Ground-state bootstrap of an anharmonic well in a magnetic field

A spinless particle of unit mass and charge moves in ℝ³, with ħ = 1, in a uniform field B = 2 along z. H = ½(p − A)² + V, with A = ½B(−y, x, 0) and
  V = 0.5(x² + y² + z²) + (x² + y² + z²)² + (x²y² + x²z² + y²z²).
Bound the ground energy E₀ on both sides.

Bounds, including those on trial energies, are rounded outwards (lower ones down, upper ones up). Widths and growth factors come from the printed numbers, and keep two significant digits.

Expanded,
  H = 0.5p_x² + 0.5p_y² + 0.5p_z² − xp_y + yp_x + x⁴ + 3x²y² + 3x²z² + y⁴ + 3y²z² + z⁴ + x² + y² + 0.5z².
Means are averaged over the symmetries z → −z; (x, y) → (−x, −y); y → −y with complex conjugation; (x, y) → (y, −x). The equations of motion are
  i[H, x] = p_x + y
  i[H, y] = p_y − x
  i[H, z] = p_z
  i[H, p_x] = p_y − 4x³ − 6xy² − 6xz² − 2x
  i[H, p_y] = −p_x − 6x²y − 4y³ − 6yz² − 2y
  i[H, p_z] = −6x²z − 6y²z − 4z³ − z
and stationarity gives
  O = xp_x: ⟨p_x²⟩ + ⟨xp_y⟩ + ⟨yp_x⟩ − 4⟨x⁴⟩ − 6⟨x²y²⟩ − 6⟨x²z²⟩ − 2⟨x²⟩ = 0
  O = yp_y: ⟨p_y²⟩ − ⟨xp_y⟩ − ⟨yp_x⟩ − 6⟨x²y²⟩ − 4⟨y⁴⟩ − 6⟨y²z²⟩ − 2⟨y²⟩ = 0
  O = zp_z: ⟨p_z²⟩ − 6⟨x²z²⟩ − 6⟨y²z²⟩ − 4⟨z⁴⟩ − ⟨z²⟩ = 0
No operator lowers the ground energy, so ⟨O†[H, O]⟩ ≥ 0:
  O = x − iy: −⟨xp_y⟩ + ⟨yp_x⟩ + ⟨x²⟩ + ⟨y²⟩ + 1 ≥ 0
  O = p_x + ip_y: −⟨p_x²⟩ − ⟨p_y²⟩ + 4⟨x³p_y⟩ − 6⟨x²yp_x⟩ + 6⟨xy²p_y⟩ + 6⟨xz²p_y⟩ − 4⟨y³p_x⟩ − 6⟨yz²p_x⟩ + 2⟨xp_y⟩ − 2⟨yp_x⟩ + 9⟨x²⟩ + 9⟨y²⟩ + 6⟨z²⟩ + 2 ≥ 0
  O = p_x − ip_y: ⟨p_x²⟩ + ⟨p_y²⟩ − 4⟨x³p_y⟩ + 6⟨x²yp_x⟩ − 6⟨xy²p_y⟩ − 6⟨xz²p_y⟩ + 4⟨y³p_x⟩ + 6⟨yz²p_x⟩ − 2⟨xp_y⟩ + 2⟨yp_x⟩ + 9⟨x²⟩ + 9⟨y²⟩ + 6⟨z²⟩ + 2 ≥ 0
  O = p_x − ix: −⟨p_x²⟩ + ⟨xp_y⟩ − ⟨yp_x⟩ − 4⟨x⁴⟩ − 6⟨x²y²⟩ − 6⟨x²z²⟩ + 4⟨x²⟩ + 3⟨y²⟩ + 3⟨z²⟩ + 1.5 ≥ 0
  O = p_z − iz: −⟨p_z²⟩ − 6⟨x²z²⟩ − 6⟨y²z²⟩ − 4⟨z⁴⟩ + 3⟨x²⟩ + 3⟨y²⟩ + 5⟨z²⟩ + 1 ≥ 0
Products of x and p are Weyl-ordered.

The lowest Landau level and V ≥ 0 give E₀ ≥ 1. With mixed moments, H equals 2.64 + 1.0252x²y² + 1.024x²z² + 1.024y²z² + Σ v†Gv, where the positive pivots of G's Gaussian elimination show that it is a sum of squares:
  v = (z², y², x², 1), G = [1, 0.988, 0.988, −0.707; 0.988, 1, 0.9874, −0.7065; 0.988, 0.9874, 1, −0.7065; −0.707, −0.7065, −0.7065, 0.5283], pivots ≈ 1.0, 0.024, 0.019, 0.025
    v†Gv = x⁴ + 1.9748x²y² + 1.976x²z² + y⁴ + 1.976y²z² + z⁴ − 1.413x² − 1.413y² − 1.414z² + 0.5283
  v = (p_y, ip_x, iy, x), G = [0.5, −0.2276, −1.096, −0.5; −0.2276, 0.5, 0.5, 1.096; −1.096, 0.5, 2.413, 1.098; −0.5, 1.096, 1.098, 2.413], pivots ≈ 0.50, 0.40, 0.011, 0.011
    v†Gv = 0.5p_x² + 0.5p_y² − xp_y + yp_x + 2.413x² + 2.413y² − 2.192
  v = (ip_z, z), G = [0.5, 0.9763; 0.9763, 1.914], pivots ≈ 0.50, 0.0077
    v†Gv = 0.5p_z² + 1.914z² − 0.9763
So E₀ ≥ 2.64.

By themselves, squares O†O with O above weight 2 add nothing, since their leading terms can't cancel. They count in the rows that impose both ⟨O†O⟩ ≥ 0 and ⟨O†[H, O]⟩ ≥ 0. The weights are 1 for x, y and z and 2 for each momentum. The table has the least and greatest ⟨H⟩ that the constraints allow, for all O up to a weight, from exactly checked semidefinite duals. The width between them is relative to E₀ − min V ≈ 3.07.

constraints | free moments | lower | upper | width | seconds
squares only | 9 | 2.67 | none | — | 0.04
both, weight 2 | 9 | 2.67 | 3.66 | 0.32 | 0.06
both, weight 3 | 22 | 3.0687 | 3.105 | 0.012 | 0.1
both, weight 4 | 44 | 3.0707957 | 3.07109 | 9.6×10⁻⁵ | 0.7
both, weight 5 | 83 | 3.07080459 | 3.07080479 | 6.5×10⁻⁸ | 5

A trial state with 24 oscillator states a mode gives E₀ ≤ 3.07080461. With constraints left out at weight 3, each bound's distance from the opposite end of the best interval, [3.07080459, 3.07080461], grows by the factor in brackets:

restriction | lower | upper
momenta appear in no product | 3.058 (×6.1) | 3.60 (×15)
no O above weight 2 mixes variables | 2.93 (×67) | 3.31 (×7.0)
⟨O†[H, O]⟩ ≥ 0 only to weight 2, stationarity kept | 2.67 (×190) | 3.66 (×17)
⟨O†O⟩ only to weight 2 | 2.67 (×190) | 3.66 (×17)

With ⟨H⟩ at most the trial state's energy, the constraints bound other means, beside uncertified values.

mean of | certified at weight 3 | an optimum with squares only
L = xp_y − yp_x | [−0.0006, 0.0019] | 0 within 10⁻⁴
x² + y² | [0.3911, 0.3943] | 0.45
(x² + y²)² | [0.2923, 0.2979] | 0.32

The trial states (x + iy)ᵐ exp(−(x² + y²)/4v − z²/0.84) have energies
  m = 0: 0.25/v + 174833/210000 + 3.26v + 9v² ≤ 3.093 at v = 0.19
  m = 1: 0.5/v − 35167/210000 + 6.52v + 27v² ≤ 4.659 at v = 0.18
At B = 0, weight 3 and a trial state put the ground energy in [2.8654, 2.8681], so the diamagnetic shift is in [0.20270, 0.20541]. In other fields, at weight 3:

B | E₀ | ⟨xp_y − yp_x⟩
1 | [2.917, 2.959] | [−0.006, 0.009]
3 | [3.305, 3.336] | [−0.003, 0.011]
4 | [3.609, 3.634] | [−0.002, 0.010]